Quantum Max Cut on a graph with 7 vertices and 11 edges

On 7 qubits, hᵢⱼ = (1 − SWAPᵢⱼ)/2 projects on a singlet. Bound the top eigenvalue λ of Σ hᵢⱼ over the 11 edges 1–2, 1–6, 2–3, 2–4, 2–5, 3–4, 3–6, 4–5, 4–7, 5–6, 6–7.

Bounds are rounded outwards (lower ones down, upper ones up). Percentages come from the printed bounds, and the share of λ that the matching achieves is rounded down.

Any state's score bounds λ from below. A maximum cut, {1,3,5,7} | {2,4,6}, misses 2–4, and scores 10/2 as a product state. Singlets on the matching 2–5, 3–6, 4–7 leave 1/4 on the other edges, and score 3 + 8/4 = 5.

From above, a star of d edges has Σh ≤ (d+1)/2, so the positive parts of 2⟨h⟩ − 1 form a fractional matching. Its dual, yᵢ + yⱼ ≥ 1 with y = 1 on {2,4,6} (0 elsewhere), gives λ ≤ (11 + 3)/2 = 7.

Squares of Hermitian operators are nonnegative, and expand by h² = h and {hᵢⱼ, hᵢₖ} = (hᵢⱼ + hᵢₖ − hⱼₖ)/2. Images are under the 4 symmetries generated by (3 5) and (1 7)(2 4).
  (4 − 2(h₁₂ + h₂₃ + h₂₅) − h₂₄)² = 16 − 7(h₁₂ + h₂₃ + h₂₅) − 4h₂₄ − 2(h₁₃ + h₁₅ + h₃₅) − (h₁₄ + h₃₄ + h₄₅), weight 10, 2 images
  (9 − 5h₁₂ − 4(h₂₃ + h₂₅) − 2h₂₄)² = 81 − 40h₁₂ − 34(h₂₃ + h₂₅) − 19h₂₄ − 10(h₁₃ + h₁₅) − 5h₁₄ − 4(h₃₄ + h₄₅) − 8h₃₅, weight 5, 2 images
  (5 − 2(h₁₆ + h₃₆ + h₅₆ + h₆₇))² = 25 − 10(h₁₆ + h₃₆ + h₅₆ + h₆₇) − 2(h₁₃ + h₁₅ + h₁₇ + h₃₅ + h₃₇ + h₅₇), weight 27
The weighted sum is ≥ 0, with constant 2×10×16 + 2×5×81 + 27×25 = 1805. Dropping non-edges, each coefficient of −h should reach 270:
  1–2, 4–7: 10×7 + 5×40 = 270
  1–6, 6–7: 27×10 = 270
  2–3, 2–5, 3–4, 4–5: 10×7 + 10×1 + 5×34 + 5×4 = 270
  2–4: 2×10×4 + 2×5×19 = 270
  3–6, 5–6: 27×10 = 270
So λ ≤ 1805/270 < 6.6852.

Diagonalization certifies 6.47575 ≤ λ ≤ 6.47576. Measured from the lower end, the stars are 8.1% off and these squares 3.2%. At level k of a hierarchy, a semidefinite program finds the best sum of squares of degree-k polynomials in Paulis or swaps:
  Pauli level 1 (10 moments): λ ≤ 9.5001, 47% off
  swap level 1 (47 moments): λ ≤ 6.4840, 0.13% off
  Pauli level 2 (47 moments): λ ≤ 6.47646, 0.011% off
  swap level 2 (81 moments, 0.4 s): λ ≤ 6.47576, <0.001% off

Uncertified ⟨h⟩ at swap level 1 (in brackets, the top eigenstate), for one edge of each symmetry class: 0.74 (0.74) on 1–2, 0.59 (0.60) on 1–6, 0.62 (0.61) on 2–3, 0.09 (0.09) on 2–4, 0.63 (0.62) on 3–6.

Total spin 7/2 scores 0. For each lower total spin S, the top eigenvalue, and its bound from swap level 1 with ⟨hS²⟩ = S(S+1)⟨h⟩ imposed:
  S = 5/2, irrep [6,1], dimension 7 − 1 = 6: x/2 ≈ 3.057, where x³ − 12x² + 44x − 49 = 0; bound 3.058
  S = 3/2, irrep [5,2], dimension 21 − 7 = 14: 5.175; bound 5.202
  S = 1/2, irrep [4,3], dimension 35 − 21 = 14: 6.476; bound 6.483
Only S = 1/2 has a bound reaching λ.

By the printed squares alone, the matching achieves 5/6.6852 ≥ 74.7% of λ.